Two-electron density-matrix bounds for InO at 3.9 Å, (9e, 8o)

The bond is stretched from 1.95 to 3.9 Å. H is the Coulomb Hamiltonian of 9 electrons in the 8 natural orbitals of a ²B₂ CASSCF/def2-SVP (core potential on In) solution, with 10 inner orbitals (5 a₁, 1 a₂, 2 b₁, 2 b₂) kept full. This finite model is defined by its integrals in double precision, and its lower bounds say nothing about the continuum.

Orbitals (C2v labels; main atomic weights; outer means beyond the valence shells):
1 (a₁): σ; In 5s 66%, O 2s 32%
2 (a₁): σ*; O 2s 67%, In 5s 31%
3 (b₁): O 2pπ
4 (a₁): σ; O 2p 60%, In 5p 40%
5 (b₂): O 2pπ
6 (a₁): σ*; In 5p 59%, O 2p 40%
7 (b₁), 8 (b₂): outer O pπ

The determinant Φ with occupations |22221000⟩ and unpaired spins up lies at −263.7856 hartree. E is H's lowest doublet eigenvalue, in millihartree (mEh) from there, and −E will be called the correlation energy. How closely does each positivity condition bound E, and what does it forbid?

Energy bounds are rounded outwards (lower ones down, upper ones up). The gaps and percentages that follow come from the printed numbers, and are rounded down where marked ≥.

⟨H⟩ is linear in the one- and two-electron density matrices (the moments), so its minimum under conditions that every state obeys is a lower bound, here certified in interval arithmetic. The minimizing moments are called the optimum. With annihilators a, occupations n = a†a and their total N, ⟨B†B⟩ ≥ 0 for any linear combination B of monomials aa (D), a†a† (Q) or a†a (G). For aaa (T1) or a†aa (T2), the three-electron terms cancel in ⟨B†B + BB†⟩ ≥ 0. With S_z = S = 1/2, the sum rules are ⟨X(N↑ − 5)⟩ = ⟨X(N↓ − 4)⟩ = ⟨XS₊⟩ = 0 for X = 1 or a†a. They fix 10 ↑↑, 20 ↑↓ and 6 ↓↓ electron pairs, and 3, 12 and 6 hole pairs. The 876 distinct moments fill blocks of these sizes.
operators | A₁ | A₂ | B₁ | B₂
D, Q, ΔS_z = 0 | 24 | 8 | 16 | 16
D, Q, ΔS_z = ±1 | 8 | 4 | 8 | 8
G, ΔS_z = 0 | 48 | 16 | 32 | 32
G, ΔS_z = ±1 | 24 | 8 | 16 | 16
T1, ΔS_z = ±1/2 | 64 | 48 | 56 | 56
T1, ΔS_z = ±3/2 | 12 | 16 | 14 | 14
T2, ΔS_z = ±1/2 | 224 | 144 | 184 | 184
T2, ΔS_z = ±3/2 | 64 | 48 | 56 | 56

H couples Φ by V = 193 mEh to a function with occupations |22201200⟩ that lies Δ = 194 above it, so those two alone reach about Δ/2 − √(V² + Δ²/4) = −119. Full CI (588 ²B₂ functions) gives a state Ψ with the leading weights |22221000⟩ 0.610, |22201200⟩ 0.209, |22211100⟩ 0.170, |22021020⟩ 0.0020, |22120011⟩ 0.0017, |22111110⟩ 0.0014 and occupations 1.999, 1.999, 1.988, 1.404, 0.997, 0.597, 0.012, 0.005. Another doublet lies at most about 0.98 mEh higher, so an optimum may resemble a mixture of states more than Ψ. Ψ proves E ≤ −160.318 and is numerically exact, so a lower bound's gap to that is its own slack. Among cheaper upper bounds, CISD (73 functions) gives −151.1, CISDT (240 functions) gives −155.1 and CISDTQ (462 functions) gives −160.264, with excitations counted by orbital occupations.

In the ladder, Pauli caps each spin orbital at one electron. An eigenvalue is the least value of a condition's mean square over B with coefficients of norm 1, and the last column has those below −10⁻⁵ of the next two conditions, at each optimum.
conditions | E ≥ | gap | gap over −E | seconds | eigenvalues
D | −7139 | 6978.682 | 4353% | 0.3 | Q −3.5, G −16
D+Pauli | −5189 | 5028.682 | 3137% | 0.3 | Q −1.0, G −5.9
DQ | −790 | 629.682 | 393% | 0.3 | G −1.1, T1 −0.35
DG | −215.9 | 55.582 | 35% | 0.4 | Q −0.14, T1 −0.14
DQG | −173.09 | 12.772 | 8.0% | 0.5 | T1 −0.010, T2 −0.011
DQG+T1 | −167.64 | 7.322 | 4.6% | 0.9 | T2 −0.0035
DQG+T2 | −160.732 | 0.414 | 0.26% | 6.5 | T1 −0.0013
DQG+T1+T2 | −160.561 | 0.243 | 0.15% | 7.3 | –

D alone lets orbital 2 [σ*] hold 4.47 electrons, and Pauli closes 28% of the D gap.

The D+Pauli optimum violates Q, for example on orbitals 1 [σ] and 2 [σ*]. For B = a†₁↓a†₂↓, B†B = (1−n₁↓)(1−n₂↓) = 1 − n₁↓ − n₂↓ + n₁↓n₂↓ has the rounded mean 0.000 in Ψ, but −0.676 in that optimum. In all, Q closes 87% of the D+Pauli gap. Imposing this inequality alone gains next to nothing. All of Q on these 2 orbitals gives E ≥ −4570, or 14% of the gain from Q.

The DQ optimum violates G, for example on orbitals 4 [σ] and 6 [σ*]. Take B₁ = a†₆↑a₄↑ and B₂ = a†₄↓a₆↓.
rounded mean of | Ψ | DQ
B₁†B₁ = n₄↑(1−n₆↑) = n₄↑ − n₄↑n₆↑ | 0.645 | 0.449
B₂†B₂ = (1−n₄↓)n₆↓ = n₆↓ − n₄↓n₆↓ | 0.242 | 0.122
B₁†B₂ = a†₄↑a₆↑a†₄↓a₆↓ = a†₄↑a†₄↓a₆↓a₆↑ | −0.360 | −0.450
In the last column the cross term's size exceeds the Cauchy–Schwarz limit √(0.449×0.122) = 0.234. For B = B₁ + B₂, ⟨B†B⟩ = 0.449 + 0.122 − 2×0.450 = −0.329, against 0.167 in Ψ. In all, G closes 98% of the DQ gap. Imposing this 2×2 block alone gives E ≥ −788, or 0.3% of the gain from G. All of G on these 2 orbitals gives E ≥ −788, or 0.3% of that gain.

The DG optimum violates Q, for example on orbitals 3, 5 [O 2pπ]. Take B₁ = a†₃↑a†₃↓ and B₂ = a†₅↑a†₅↓.
rounded mean of | Ψ | DG
B₁†B₁ = (1−n₃↑)(1−n₃↓) = 1 − n₃↑ − n₃↓ + n₃↑n₃↓ | 0.004 | 0.002
B₂†B₂ = (1−n₅↑)(1−n₅↓) = 1 − n₅↑ − n₅↓ + n₅↑n₅↓ | 0.004 | −0.003
B₁†B₂ = a₃↓a₃↑a†₅↑a†₅↓ = a†₅↑a†₅↓a₃↓a₃↑ | 0.000 | −0.057
The last column's −0.003 for B₂ is already impossible, and the cross term makes it worse. For B = B₁ + B₂, ⟨B†B⟩ = 0.002 − 0.003 − 2×0.057 = −0.115, against 0.008 in Ψ. In all, Q closes 77% of the DG gap. Imposing this 2×2 block alone gives E ≥ −213.6, or 5.4% of the gain from Q. All of Q on these 2 orbitals gives E ≥ −213.0, or 6.8% of that gain.

The DQG optimum violates T1, for example on orbitals 2 [σ*], 3 [O 2pπ] and 7 [outer O pπ]. For B = a₇↑a₃↑a₂↓ (braces are anticommutators), {B†, B} = n₂↓n₃↑n₇↑ + (1−n₂↓)(1−n₃↑)(1−n₇↑) = 1 − n₂↓ − n₃↑ − n₇↑ + n₂↓n₃↑ + n₂↓n₇↑ + n₃↑n₇↑ has the rounded mean 0.000 in Ψ, but −0.002 in that optimum. In all, T1 closes 43% of the DQG gap. Imposing this inequality alone gives E ≥ −173.07, or 0.4% of the gain from T1. All of T1 on these 3 orbitals gives E ≥ −172.94, or 2.8% of that gain.

The DQG optimum violates T2, for example on orbitals 3 [O 2pπ] and 7, 8 [outer O pπ]. For B = a†₈↑a₇↑a₃↑, {B†, B} = n₃↑n₇↑(1−n₈↑) + (1−n₃↑)(1−n₇↑)n₈↑ = n₈↑ + n₃↑n₇↑ − n₃↑n₈↑ − n₇↑n₈↑ has the mean 0.001 in Ψ, but −0.003 in that optimum. In all, T2 closes 97% of the DQG gap. Imposing this inequality alone gives E ≥ −172.80, or 2.3% of the gain from T2. All of T2 on these 3 orbitals gives E ≥ −172.16, or 7.5% of that gain.

The DQG+T1 optimum violates T2, for example on orbitals 3 [O 2pπ], 4 [σ], 6 [σ*] and 7 [outer O pπ]. Take B₁ = a†₆↑a₇↓a₄↓ and B₂ = a†₇↑a₇↓a₃↓.
rounded mean of | Ψ | DQG+T1
{B₁†, B₁} = n₄↓(1−n₆↑)n₇↓ + (1−n₄↓)n₆↑(1−n₇↓) = n₆↑ − n₄↓n₆↑ + n₄↓n₇↓ − n₆↑n₇↓ | 0.3271 | 0.3261
{B₂†, B₂} = n₃↓(1−n₇↑)n₇↓ + (1−n₃↓)n₇↑(1−n₇↓) | 0.0005 | 0.0000
{B₁†, B₂} = −[n₇↓ + (1−n₇↓)]a†₄↓a†₇↑a₆↑a₃↓ = −a†₄↓a†₇↑a₆↑a₃↓ | −0.0096 | −0.0147
In the last column B₂ has a mean square of about zero, which by Cauchy–Schwarz leaves no room for such a cross term. For B = B₁ + 14B₂, ⟨B†B + BB†⟩ = 0.3261 + 196×0.0000 − 28×0.0147 = −0.0855, against 0.1563 in Ψ. In all, T2 closes 97% of the DQG+T1 gap. Imposing this 2×2 block alone gives E ≥ −167.62, or 0.3% of the gain from T2. All of T2 on these 4 orbitals gives E ≥ −167.38, or 3.7% of that gain.

The optima's moments, here and above, are uncertified. In this selection, n with no arrow counts both spins, and S is an orbital's spin.
rounded mean of | Ψ | DQG+T1+T2 | DQG+T1 | DQG | DQ
n₁ | 1.999 | 1.999 | 1.997 | 1.989 | 1.695
n₂ | 1.999 | 1.999 | 1.996 | 1.990 | 1.781
n₃ | 1.988 | 1.928 | 1.547 | 1.542 | 1.616
n₄ | 1.404 | 1.406 | 1.404 | 1.411 | 1.135
n₅ | 0.997 | 1.056 | 1.434 | 1.459 | 1.593
n₆ | 0.597 | 0.595 | 0.602 | 0.585 | 0.881
n₇ | 0.012 | 0.012 | 0.011 | 0.012 | 0.151
n₈ | 0.005 | 0.005 | 0.010 | 0.012 | 0.148
a†₆↑a†₆↓a₄↓a₄↑ | −0.360 | −0.359 | −0.346 | −0.343 | −0.450
a†₇↑a†₇↓a₃↓a₃↑ | −0.058 | −0.055 | −0.041 | −0.043 | −0.202
a†₆↑a†₆↓a₂↓a₂↑ | −0.011 | −0.012 | −0.018 | −0.023 | −0.151
S₅·S₆ | −0.087 | −0.081 | −0.052 | −0.045 | 0.015
S₄·S₅ | −0.084 | −0.079 | −0.054 | −0.050 | 0.002

So −160.561 ≤ E ≤ −160.318. CISD provably holds at least 151.1/173.09 ≥ 87.2% of the correlation energy by DQG, and 151.1/160.561 ≥ 94.1% by DQG+T1+T2.